Testing the harmonic approximation for a soft Coulomb potential in two dimensions

(a) A particle in two dimensions has H = −∇² + V with V = −10/√(1 + r²) − 16/(1 + r²)^(3/2) (ħ²/2m = 1). E₀ is its lowest energy. Let C be the estimate of E₀ from the harmonic approximation at the minimum of V. Prove or refute the claim E₀ ≥ C.
(b) E₀ is its lowest energy with angular momentum ℓ = 1. The rest is as in (a).

Bounds are rounded outwards (lower ones down, upper ones up), and in the proof C is rounded towards E₀. Gaps and percentages come from the rounded numbers as printed.

(a) The ground state has no node, so work among radial states. Here ∇²ψ = ψ″ + ψ′/r, with weight r. Put y = 1/√(1 + r²) ∈ (0, 1], so that y′ = −ry³, r² = 1/y² − 1 and V = −10y − 16y³.

V is least at r = 0, where V ≈ −26 + 29r², a 2-dimensional oscillator. So C = −26 + 2√29 > −15.23.

Take ψ = φ = y⁵, so that ψ′/φ = −5ry². Averaging over the normalized φ², ⟨yⁿ⁺²⟩/⟨yⁿ⟩ = (n + 8)/(n + 10) and ⟨y⟩ = 8/9 (a ratio of beta functions), so ⟨y⟩ = 8/9, ⟨y²⟩ = 4/5, ⟨y³⟩ = 8/11 and ⟨y⁴⟩ = 2/3. Then
  kinetic = ⟨25y² − 25y⁴⟩ = 20 − 50/3 = 10/3
  potential = ⟨−10y − 16y³⟩ = −80/9 − 128/11 = −2032/99
and E₀ ≤ 10/3 − 2032/99 = −1702/99 < −17.19. That is less than C, so the claim is false.

A valid lower bound. For real W(r), integrating ‖ψ′ + Wψ‖² by parts gives H = A†A + U, with A = d/dr + W and U = V + div W − W², where div W = W′ + W/r. As A†A ≥ 0, E₀ ≥ inf U, and a number lies under U if the difference can be written with no negative term. With W = ary, U = −a² + (a − 10)y + a²y² + (a − 16)y³, and inf U is largest near a = 4.14. For W = 33ry/8,
  div W = 33y/8 + 33y³/8 and W² = 1089/64 − 1089y²/64
  U = −1089/64 − 47y/8 + 1089y²/64 − 95y³/8
  U + 71/4 = 47/64 − 47y/8 + 1089y²/64 − 95y³/8 = (1 − y)[(2303/256)(y − 2/7)² + 737y²/256] ≥ 0
so E₀ ≥ −71/4 = −17.75.

So −17.75 ≤ E₀ ≤ −17.19, a gap of 6.4% of the zero-point energy (8.74). Numerically (uncertified) E₀ ≈ −17.258. On the same scale the lower bound misses it by 5.6%, and the upper by 0.78%. C ≈ −15.230 lies above the numerical E₀ by 23% of that scale.

(b) Writing ψ = re^(iθ)f(r) makes f a radial function in 4 dimensions, with ∇²f = f″ + 3f′/r and weight r³.

V is least at r = 0, where V ≈ −26 + 29r², a 4-dimensional oscillator. So C = −26 + 4√29 > −4.46.

Take f = φ = y⁵, so that f′/φ = −5ry². Averaging over the normalized φ², ⟨yⁿ⁺²⟩/⟨yⁿ⟩ = (n + 6)/(n + 10) and ⟨y⟩ = 16/21 (a ratio of beta functions), so ⟨y⟩ = 16/21, ⟨y²⟩ = 3/5, ⟨y³⟩ = 16/33 and ⟨y⁴⟩ = 2/5. Then
  kinetic = ⟨25y² − 25y⁴⟩ = 15 − 10 = 5
  potential = ⟨−10y − 16y³⟩ = −160/21 − 256/33 = −1184/77
and E₀ ≤ 5 − 1184/77 = −799/77 < −10.37. That is less than C, so the claim is false.

A valid lower bound. For real W(r), integrating ‖f′ + Wf‖² by parts gives H = A†A + U, with A = d/dr + W and U = V + div W − W², where div W = W′ + 3W/r. With W = ary², U = −10y + (2a − a²)y² − 16y³ + (a² + 2a)y⁴, and inf U is largest near a = 4.44. For W = 4ry²,
  div W = 8y² + 8y⁴ and W² = 16y² − 16y⁴
  U = −10y − 8y² − 16y³ + 24y⁴
  U + 58/5 = 58/5 − 10y − 8y² − 16y³ + 24y⁴ = y(y − 5/6)²(24 + 24y) + (46/3)(y − 20/23)² + 2/345 ≥ 0
so E₀ ≥ −58/5 = −11.6.

So −11.60 ≤ E₀ ≤ −10.37, a gap of 12% of the binding energy. Numerically (uncertified) E₀ ≈ −10.531. On the same scale the lower bound misses it by 10%, and the upper by 1.5%. C ≈ −4.459 lies above the numerical E₀ by 58% of that scale.